Lowest level of a polyomino of 16 squares with free, attractive and repulsive walls

· · · A B
C D E F G
H I J K ·
L M N O ·
P · · · ·

In the union of these 16 unit squares, a particle has the energy ∫|∇ψ|² + ∮αψ², so that ∂ψ/∂n + αψ = 0 on the boundary. Here α = 1 along the left of A; α = −1 along the right of BG; and α = 0 (free, or Neumann) on every other wall. Bound the lowest eigenvalue λ, in the continuum, and decide its sign. How does λ respond to a change of one wall?

Bounds are rounded outwards (lower ones down, upper ones up). Gaps come from the printed numbers.

A constant ψ gives λ ≤ (1×1 − 1×2)/16 = −1/16. Along a straight run of squares, the energy per unit probability is at least the lowest level of an interval with the same length and end coefficients.

direction | runs | length | α at the ends | level ≥
along x | AB | 2 | −1, 1 | −1
along x | CDEFG | 5 | −1, 0 | −1.0002
along x | HIJK, LMNO | 4 | 0, 0 | 0
along x | P | 1 | 0, 0 | 0
along y | AFKO, CHLP | 4 | 0, 0 | 0
along y | BG | 2 | 0, 0 | 0
along y | DIM, EJN | 3 | 0, 0 | 0

No square's two runs are cheaper than C's, so slicing gives λ ≥ −1.0002.

From above, try a piecewise bilinear ψ with these corner values:

 ·  ·  ·  3  7 20
 0  0  1  2  7 19
 0  0  1  2  5 19
 0  0  0  1  1  ·
 0  0  0  1  1  ·
 0  0  ·  ·  ·  ·

Summed over A to P, ∫|∇ψ|² = (124 + 940 + 0 + 6 + 6 + 106 + 1024 + 0 + 4 + 12 + 60 + 0 + 0 + 6 + 0 + 0)/6 = 1144/3 and ∫ψ² = (874 + 6790 + 0 + 12 + 84 + 628 + 6136 + 0 + 4 + 42 + 210 + 0 + 0 + 12 + 36 + 0)/36 = 3707/9. The integral of ψ² is 2224/3 where α = −1 and 19/3 where α = 1. So λ ≤ −3183/3707 ≤ −0.8586.

Hersch's method gives each shared edge its own number p, and adds p∫ψ² over that edge to the energy on one side and −p∫ψ² on the other, which changes nothing in total. Each square then separates into intervals with these Robin coefficients at their ends (α at walls), and λ is at least the lowest square's level. The table gives each interval's two coefficients and its ground state, with rounded constants and coordinates measured within the square, and adds up the exact levels, each rounded down.

square | x ends: ground state | y ends: ground state | level ≥
A | (1, −1.01): cosh(1.01x + 2.6) | (0.08, 0): cos(0.279(1−y)) | −1.0232 + 0.0779 = −0.9453
B | (1.01, −1): sinh(0.998x + 2.6) | (0.04, 0): cos(0.199(1−y)) | −0.9969 + 0.0394 = −0.9575
C | (0, −0.83): cosh(1.06x) | (0.17, 0): cos(0.401(1−y)) | −1.1187 + 0.1607 = −0.9580
D | (0.83, −1.06): cosh(1.09x + 0.99) | (0.28, 0): cos(0.506(1−y)) | −1.1949 + 0.2557 = −0.9392
E | (1.06, −1.15): cosh(1.16x + 1.5) | (0.45, 0): cos(0.624(1−y)) | −1.3462 + 0.3899 = −0.9563
F | (1.15, −1.29): cosh(1.30x + 1.4) | (1.26, −0.08): cos(0.873y − 0.96) | −1.6949 + 0.7627 = −0.9322
G | (1.29, −1): sinh(0.957x + 0.96) | (0, −0.04): cosh(0.201y) | −0.9164 − 0.0406 = −0.9570
H | (0, −0.77): cosh(1.01x) | (0.28, −0.17): cos(0.245y − 0.85) | −1.0143 + 0.0601 = −0.9542
I | (0.77, −0.94): cosh(0.972x + 1.1) | (0.39, −0.28): sin(0.0278y + 0.071) | −0.9443 + 0.0007 = −0.9436
J | (0.94, −0.96): cosh(0.963x + 2.2) | (0.77, −0.45): sinh(0.155y + 0.20) | −0.9283 − 0.0240 = −0.9523
K | (0.96, 0): cos(0.848(1−x)) | (0.92, −1.26): cosh(1.29y + 0.89) | 0.7183 − 1.6703 = −0.9520
L | (0, −0.85): cosh(1.07x) | (0.73, −0.28): sin(0.462y + 0.56) | −1.1544 + 0.2131 = −0.9413
M | (0.85, −0.74): sinh(0.708x + 1.2) | (0, −0.39): cosh(0.668y) | −0.5013 − 0.4464 = −0.9477
N | (0.74, −0.38): sin(0.265x + 0.34) | (0, −0.77): cosh(1.01y) | 0.0703 − 1.0143 = −0.9440
O | (0.38, 0): cos(0.580(1−x)) | (0, −0.92): cosh(1.13y) | 0.3364 − 1.2837 = −0.9473
P | (0, 0): 1 | (0, −0.73): cosh(0.973y) | −0.9472

Hence λ ≥ −0.9580, set by C. Subdividing tightens this. Each row below uses the optimal p on its grid for the lower bound, and Rayleigh–Ritz with piecewise biquadratic functions for the upper one. The best trial state's kinetic energy is 1.11. Graded parts grow as 1:3:5:… from both ends.

parts per side | numbers p | functions | lower | upper | gap/kinetic energy | time
1 | 22 | 85 | −0.9554 | −0.9416 | 1.2% | 8 ms
2 equal | 108 | 297 | −0.9507 | −0.9448 | 0.53% | 20 ms
4 graded | 472 | 1105 | −0.9476 | −0.9459 | 0.15% | 50 ms
8 graded | 1968 | 4257 | −0.94654 | −0.94611 | 0.039% | 0.2 s
16 graded | 8032 | 16705 | −0.94626 | −0.94614 | 0.011% | 0.9 s

The attraction pulls λ below zero, which the constant trial state is the first to prove.

With a single wall changed, the same two methods give these enclosures of λ, for seven of the ten walls.

wall | α | lower | upper
left of A | 1 → 0 | −0.9743 | −0.9739
right of BG | −1 → 0 | 0.02962 | 0.02969
top of CDE | 0 → ∞ | −0.9305 | −0.9286
bottom of MNO | 0 → ∞ | −0.9451 | −0.9448
top of AB | 0 → ∞ | −0.3107 | −0.3103
right of P | 0 → ∞ | −0.9464 | −0.9461
bottom of P | 0 → ∞ | −0.9464 | −0.9461